Bottom of the lowest band, from local energies, in a rectangular lattice with plane group p2mg

A particle in the infinite continuum has H = −∇² + V, where

V = −0.2 C₁ + 0.2 C₂
C₁ = cos y
C₂ = sin x sin y

The coordinates are the phases bᵢ·r of the cell's reciprocal basis, so ∇² = ∂x² + 1.5∂y², with energies in units of ħ²b₁²/2m. Reciprocal vectors G = (h, j) have integer entries, and |G|² = h² + 1.5j². Bound the least energy E₀, which is measured from V's mean.

Bounds are rounded outwards (lower ones down, upper ones up). Percentages come from the printed numbers.

Term by term V ≥ −(0.2×1 + 0.2×1) = −0.4, and subdividing the cell proves V ≥ v = −0.283. To improve on E₀ ≥ −0.283, write H = (∇ + ∇S)†·(∇ + ∇S) + ε, with S real and periodic. Here ε = V + ∇²S − |∇S|² is the local energy of exp(−S). The first term is nonnegative and annihilates exp(−S), so min ε ≤ E₀ ≤ max ε (Barta).

Build S from C₁ and C₂. Each symmetrized wave C below has −∇²C = tC, so its coefficient in ∇Cᵢ·∇Cⱼ is that in CᵢCⱼ times (tᵢ + tⱼ − t)/2.

wave | t | size at most
C₁ | 1.5 | 1
C₂ | 2.5 | 1
C₃ = cos 2x | 4 | 1
C₄ = cos 2y | 6 | 1
C₅ = sin x sin 2y | 7 | 1
C₆ = cos 2x cos 2y | 10 | 1

C₁² = 1/2 + (1/2) C₄, so |∇C₁|² = 3/4 − (3/4) C₄
C₁C₂ = (1/2) C₅, so ∇C₁·∇C₂ = −(3/4) C₅
C₂² = 1/4 − (1/4) C₃ − (1/4) C₄ + (1/4) C₆, so |∇C₂|² = 5/8 − (1/8) C₃ + (1/8) C₄ − (5/8) C₆

For S = s₁C₁ + s₂C₂, ε has mean −0.75 s₁² − 0.625 s₂², and its terms include C₁ times −0.2 − 1.5 s₁ and C₂ times 0.2 − 2.5 s₂.

The coefficients −2/15 and 0.08 would make ∇²S cancel V. Tuned for a term-by-term estimate, S = −0.13 C₁ + 0.08 C₂ gives
ε = −0.016675 − 0.005 C₁ + 0.0008 C₃ + 0.011875 C₄ − 0.0156 C₅ + 0.004 C₆.
The waves add up to at most 0.03728 in size, so E₀ ≥ −0.0540.

Tuned for the true minimum, S = −0.12 C₁ + 0.076 C₂ gives
ε = −0.01441 − 0.02 C₁ + 0.01 C₂ + 0.000722 C₃ + 0.010078 C₄ − 0.01368 C₅ + 0.00361 C₆.
Subdivision proves −0.0365 ≤ ε ≤ 0.023 everywhere.

Since min ε is concave in S, it can be maximized numerically, and then proved by subdivision. The listed waves join S in order of their terms' sizes in the last ε above. The shortfall is measured from the upper end of −0.01718041 ≤ E₀ ≤ −0.01718040, which Ritz's method and a Schur complement give in 497 fully symmetric functions (the ground state is positive, so it has that symmetry).

waves in S | rounded coefficients of C₁, C₂ | E₀ ≥ | relative shortfall | time
C₁ and C₂ | −0.12, 0.077 | −0.0341 | 98% | 27 ms
+ C₄, C₅ | −0.13, 0.080 | −0.0216 | 26% | 40 ms
+ C₃, C₆ | −0.13, 0.080 | −0.0184 | 7.1% | 48 ms
+ 6 more from the previous row's ε | −0.13, 0.080 | −0.017232 | 0.30% | 80 ms
+ 12 more from the previous row's ε | −0.13, 0.080 | −0.01718084 | 0.0026% | 0.1 s

Add one wave to C₁ and C₂ and optimize again. C₃ with a rounded coefficient of 0.00036 gives E₀ ≥ −0.0326 (removing 8.9% of the shortfall), C₄ with 0.0011 gives −0.0326 (8.9%), C₅ with −0.00092 gives −0.0309 (19%) and C₆ with −0.00021 gives −0.0333 (4.7%).

Second-order perturbation theory gives −0.2²×(1/2)/1.5 − 0.2²×(1/4)/2.5 ≈ −0.017333, which is provably too low, by about 0.89% of |E₀|.